The saturation field of the spin-(1, 3/2) Heisenberg chain with biquadratic exchange

Each cell n ∈ ℤ has spins aₙ and bₙ of lengths 1 and 3/2 (ħ = 1), and

H = H₀ − h Sᶻ_total, with H₀ = Σₙ [aₙ·bₙ + bₙ·aₙ₊₁ − 0.2 [(aₙ·bₙ)² + (bₙ·aₙ₊₁)²]].

Bracket h_sat, the least h at which the polarized state is a ground state.

Bounds and percentage ranges are rounded outwards (lower ends down, upper ends up). Excesses come from the printed numbers.

The polarized state has ⟨H₀⟩ = 2 × 3/2 − 2 × 0.2 × 9/4 = 2.1 per cell. A magnon (one spin lowered by a step) of momentum k costs an eigenvalue of h + T, where the Hermitian matrix T has

T_aa = −2.7, T_bb = −1.8, T_ab = 0.45√6 (1 + e^(−ik)).

With u = cos k, det(h + T) = h² − 4.5h − 2.43u + 2.43. This is h(h − 4.5) at k = 0 and (h − 2.7)(h − 1.8) at k = π. Over all k, the largest root in h occurs at k = 0. Below it a magnon lowers the energy, so h_sat ≥ h₁ = 4.5, where det(h + T) = −2.43(u − 1).

N magnons that change H₀ by E prove h_sat ≥ −E/N. A site named twice is lowered twice. On Bloch sums of the magnon pairs a₁a₁, a₁b₁, a₁a₂ and b₁a₂ with momentum 0, H₀ changes by [[−6.6, 0.65√6, 0, 0.65√6], [0.65√6, −4, 0.45√6, 0], [0, 0.45√6, −5.4, 0.45√6], [0.65√6, 0, 0.45√6, −4]], with lowest level at most −8.1513, so h_sat ≥ 4.0756, not yet above h₁. Each row below limits the span from the first magnon to the last, in sites ordered a₁, b₁, a₂, …, which cramps the larger N.

N | greatest span | states | momentum | mean span | h_sat ≥ | above h₁?
2 | 48 | 98 | 0 | 1.4 | 4.5961 | yes
3 | 24 | 649 | 0 | 8.0 | 4.5700 | yes
4 | 12 | 884 | 0 | 7.3 | 4.5683 | yes
5 | 8 | 856 | 0 | 6.2 | 4.4304 | no
6 | 6 | 605 | 0 | 5.2 | 4.1201 | no

The two magnons favour a₁a₁ (28%), a₁b₁ (14%) and b₁a₂ (14%), with the rest spread over other configurations.

From above, H is the sum of the translates of

K = a₁·b₁ + b₁·a₂ − (1/5) [(a₁·b₁)² + (b₁·a₂)²] − h[(1/2) (aᶻ₁ + aᶻ₂) + bᶻ₁],

whose polarized state lies below all its states with 1, 2, 3 and 4 magnons beyond h ≈ 4.500, 4.7182, 4.296 and 3.876 respectively (no larger number needs more than the highest of these), so h_sat ≤ 4.719. Longer runs of sites, and added terms that cancel between translates, give these upper bounds:

best cluster tried of each length | equal shares | best terms added | excess over 4.5961 | time
a₁b₁a₂ | 4.719 | 4.719 | 2.7% | 0.04 s
a₁…b₂ | 6.408 | 4.685 | 1.9% | 0.1 s
a₁…a₃ | 5.868 | 4.656 | 1.3% | 0.4 s
a₁…b₃ | 5.542 | 4.643 | 1.0% | 8 s

So 4.5961 ≤ h_sat ≤ 4.643, which exceeds h₁ by 2.1 to 3.2%. The lower bound comes from the row with N = 2 and greatest span 48, and the upper from the row a₁…b₃, by separate certificates that are not printed.

With coupling g on (aₙ·bₙ)² + (bₙ·aₙ₊₁)², and 2, 3 and 4 magnons kept within spans of only 32, 16 and 10 sites, which can understate or hide their binding:

g | h₁ | reached at | from 2 to 4 magnons | best upper bound on a₁…a₃
−0.1 | 4.75 | k = 0 | not needed | 4.7501
−0.3 | 4.25 | k = 0 | 4.7709 (N = 2) | 4.8215
−0.4 | 4 | k = 0 | 5.0238 (N = 2) | 5.0547
−0.6 | 3.5 | k = 0 | 5.5971 (N = 2) | 5.6085
−0.8 | 3 | k = 0 | 6.2041 (N = 2) | 6.2086